Intermediate Hamiltonians for the Hellmann pseudopotential

In the continuum in three dimensions, H = −½∇² + V(r) in atomic units, with V(r) = −1/r + 5e^(−r)/r. Bound the lowest level E with ℓ = 0 and with ℓ = 1, by splitting off a solvable Coulomb Hamiltonian H₀ and projecting the rest on N functions. Errors, in brackets, are relative to the binding energy.

Bounds are rounded outwards (lower ones down, upper ones up), and the Sturmians' κ and Z in the safe direction. Errors come from the printed numbers.

Write H = H₀ + W with W > 0. By Cauchy–Schwarz, W ≥ Σ|i⟩(B⁻¹)ᵢⱼ⟨j| for any N functions, where Bᵢⱼ = ⟨i|1/W|j⟩. Bazley takes H₀'s lowest eigenstates, so the levels are bounded below by those of an N×N matrix, but capped at the first level of H₀ that is left out. Ritz's upper bound uses ⟨i|W|j⟩ in place of B⁻¹. Integrals and eigenvalues are enclosed in interval arithmetic, and errors are measured from the middle of a validated node count's interval. The tables give that matrix's lowest eigenvalue, the cap, and the resulting bounds.

For ℓ = 0, −0.13939379 < E < −0.13939378, and the next level is between −0.06034 and −0.06033. The base potential −1.05/r leaves W = 0.05/r + 5e^(−r)/r. H₀'s levels begin −0.55125, −441/3200 and −49/800, and its first two reduced radial functions are r e^(−21r/20) and (1 − 21r/40)r e^(−21r/40). In the first, ⟨1/W⟩ ≈ 2.556938, whose inverse 0.391093 replaces ⟨W⟩ = 946281/384400 ≈ 2.46171. For N = 2, with normalized functions, B ≈ [[2.55694, −5.38756], [−5.38756, 86.6089]] and B⁻¹ ≈ [[0.450085, 0.0279978], [0.0279978, 0.0132878]].
N | matrix's lowest | cap | lower | Ritz | lower, next level
1 | −0.1602 | −441/3200 | −0.161 (16%) | 1.92 (1480%) | −0.1379 (129%)
2 | −0.14318 | −49/800 | −0.1432 (2.7%) | −0.13919 (0.15%) | −0.0826 (37%)
3 | −0.14205 | −441/12800 | −0.1421 (1.9%) | −0.13926 (0.096%) | −0.0698 (16%)
4 | −0.14169 | −0.02205 | −0.1417 (1.7%) | −0.13929 (0.074%) | −0.0670 (11%)
6 | −0.14145 | −9/800 | −0.1415 (1.5%) | −0.139305 (0.064%) | −0.0655 (8.6%)

The deeper base −3.6/r, tuned for N = 6, has the levels −6.48, −1.62 and −0.72. In its lowest state, ⟨1/W⟩ ≈ 0.0761975, whose inverse 13.1238 replaces ⟨W⟩ = 976554/42025 ≈ 23.2375. For N = 2, with normalized functions, B ≈ [[0.0761975, −0.0415187], [−0.0415187, 0.489927]] and B⁻¹ ≈ [[13.7591, 1.16601], [1.16601, 2.13993]].
N | matrix's lowest | cap | lower | Ritz | lower, next level
1 | 6.644 | −1.62 | −1.62 (1060%) | 16.8 (12200%) | −1.62 (2590%)
2 | 0.3244 | −0.72 | −0.720 (417%) | 0.786 (664%) | −0.720 (1090%)
3 | −0.1137 | −0.405 | −0.405 (191%) | −0.092 (34%) | −0.405 (571%)
4 | −0.139174 | −0.2592 | −0.260 (87%) | −0.13889 (0.36%) | −0.260 (331%)
6 | −0.1394197 | −162/1225 | −0.139420 (0.019%) | −0.139340 (0.039%) | −0.1323 (119%)
The cap sets the lower bound on E at N = 1, 2, 3 and 4.

Bound Coulomb states are not complete, but the Sturmians Sₙ, which are r e^(−κr) times Laguerre polynomials orthonormal in the weight 1/r, are. With a base −Z/r, they make H₀ + ½κ² diagonal, with entries κ(n + 1) − Z for n = 0, 1, …. Projecting W on Sₙ/r then proves E ≥ −½κ² if that diagonal plus B⁻¹ is positive, and no omitted entry is negative. Any Z ≥ 1 keeps W positive, and Z is taken about as large as the omitted entries allow. The Ritz column uses its own κ, at which −½κ² is its result. For N = 1, κ = 0.54 and Z = 1.07 give the entries −0.53 and 0.01, and B⁻¹ ≈ 0.532095 lifts the first to 0.0021. For N = 2, κ = 0.5298 and Z = 1.58 give the entries −1.0502, −0.5204 and 0.0094. Then B ≈ [[0.7367933, −0.4062065], [−0.4062065, 1.155423]], and the sum [[0.633344, 0.591875], [0.591875, 0.553167]] has determinant 0.000029.
N | κ | Z | lower | Sturmian Ritz | time
1 | 0.54 | 1.07 | −0.1458 (4.6%) | −0.044 (68%) | 40 ms
2 | 0.5298 | 1.58 | −0.14035 (0.69%) | −0.1336 (4.2%) | 90 ms
3 | 0.5283 | 2.1 | −0.13956 (0.12%) | −0.1376 (1.3%) | 0.1 s
4 | 0.528052 | 2.6 | −0.139420 (0.019%) | −0.13904 (0.25%) | 0.2 s
6 | 0.5280091 | 3.6 | −0.1393969 (0.0022%) | −0.1393846 (0.0066%) | 0.4 s
From below, six Sturmians beat the best result with six bound states.

For ℓ = 1, −0.09540672 < E < −0.09540671, and the next level is between −0.0459080 and −0.0459079. With the base −1.05/r, H₀'s levels begin −441/3200, −49/800 and −441/12800, and its first two reduced radial functions are r²e^(−21r/40) and (1 − 7r/40)r²e^(−7r/20). In the first, ⟨1/W⟩ ≈ 59.8774, whose inverse 0.0167008 replaces ⟨W⟩ ≈ 0.103457. For N = 2, with normalized functions, B ≈ [[59.8774, −44.3728], [−44.3728, 232.381]] and B⁻¹ ≈ [[0.0194536, 0.00371463], [0.00371463, 0.00501258]].
N | matrix's lowest | cap | lower | Ritz | lower, next level
1 | −0.12111 | −49/800 | −0.1212 (27%) | −0.0343 (64%) | −0.0613 (34%)
2 | −0.11858 | −441/12800 | −0.1186 (24%) | −0.0830 (13%) | −0.0561 (22%)
3 | −0.11759 | −0.02205 | −0.1176 (23%) | −0.0852 (11%) | −0.0555 (21%)
4 | −0.117105 | −49/3200 | −0.1172 (23%) | −0.0861 (9.8%) | −0.0553 (20%)
6 | −0.11665 | −441/51200 | −0.1167 (22%) | −0.0868 (9.0%) | −0.0551 (20%)

The deeper base −2.1/r, tuned for N = 6, has the levels −0.55125, −0.245 and −441/3200. In its lowest state, ⟨1/W⟩ ≈ 1.605887, whose inverse 0.622709 replaces ⟨W⟩ ≈ 1.13029. For N = 2, with normalized functions, B ≈ [[1.605887, −0.8806333], [−0.8806333, 5.269580]] and B⁻¹ ≈ [[0.685533, 0.114564], [0.114564, 0.208914]].
N | matrix's lowest | cap | lower | Ritz | lower, next level
1 | 0.0715 | −0.245 | −0.245 (157%) | 0.580 (708%) | −0.245 (434%)
2 | −0.09366 | −441/3200 | −0.1379 (45%) | −0.0897 (6.0%) | −0.1379 (200%)
3 | −0.0954466 | −0.0882 | −0.095447 (0.042%) | −0.09530 (0.11%) | −0.0882 (92%)
4 | −0.0954440 | −49/800 | −0.095444 (0.039%) | −0.095354 (0.055%) | −0.0613 (34%)
6 | −0.0954364 | −441/12800 | −0.095437 (0.032%) | −0.095377 (0.031%) | −0.045926 (0.039%)
The cap sets the lower bound on E at N = 1 and 2.

With Sturmians, the entries are κ(n + 2) − Z. For N = 1, κ = 0.4401 and Z = 1.31 give the entries −0.4298 and 0.0103, and B⁻¹ ≈ 0.429869 lifts the first to 0.000069. For N = 2, κ = 0.43709 and Z = 1.74 give the entries −0.86582, −0.42873 and 0.00836. Then B ≈ [[1.1201981, −0.20592375], [−0.20592375, 1.1121929]], and the sum [[0.0583337, 0.171108], [0.171108, 0.502075]] has determinant 9.9×10⁻⁶.
N | κ | Z | lower | Sturmian Ritz | time
1 | 0.4401 | 1.31 | −0.0969 (1.6%) | −0.0804 (16%) | 40 ms
2 | 0.43709 | 1.74 | −0.09553 (0.13%) | −0.0940 (1.5%) | 90 ms
3 | 0.436893 | 2.1 | −0.095438 (0.033%) | −0.09525 (0.16%) | 0.2 s
4 | 0.436848 | 2.6 | −0.095419 (0.013%) | −0.095379 (0.029%) | 0.2 s
6 | 0.4368301 | 3.4 | −0.0954103 (0.0038%) | −0.095385 (0.023%) | 0.5 s
From below, four Sturmians beat the best result with six bound states.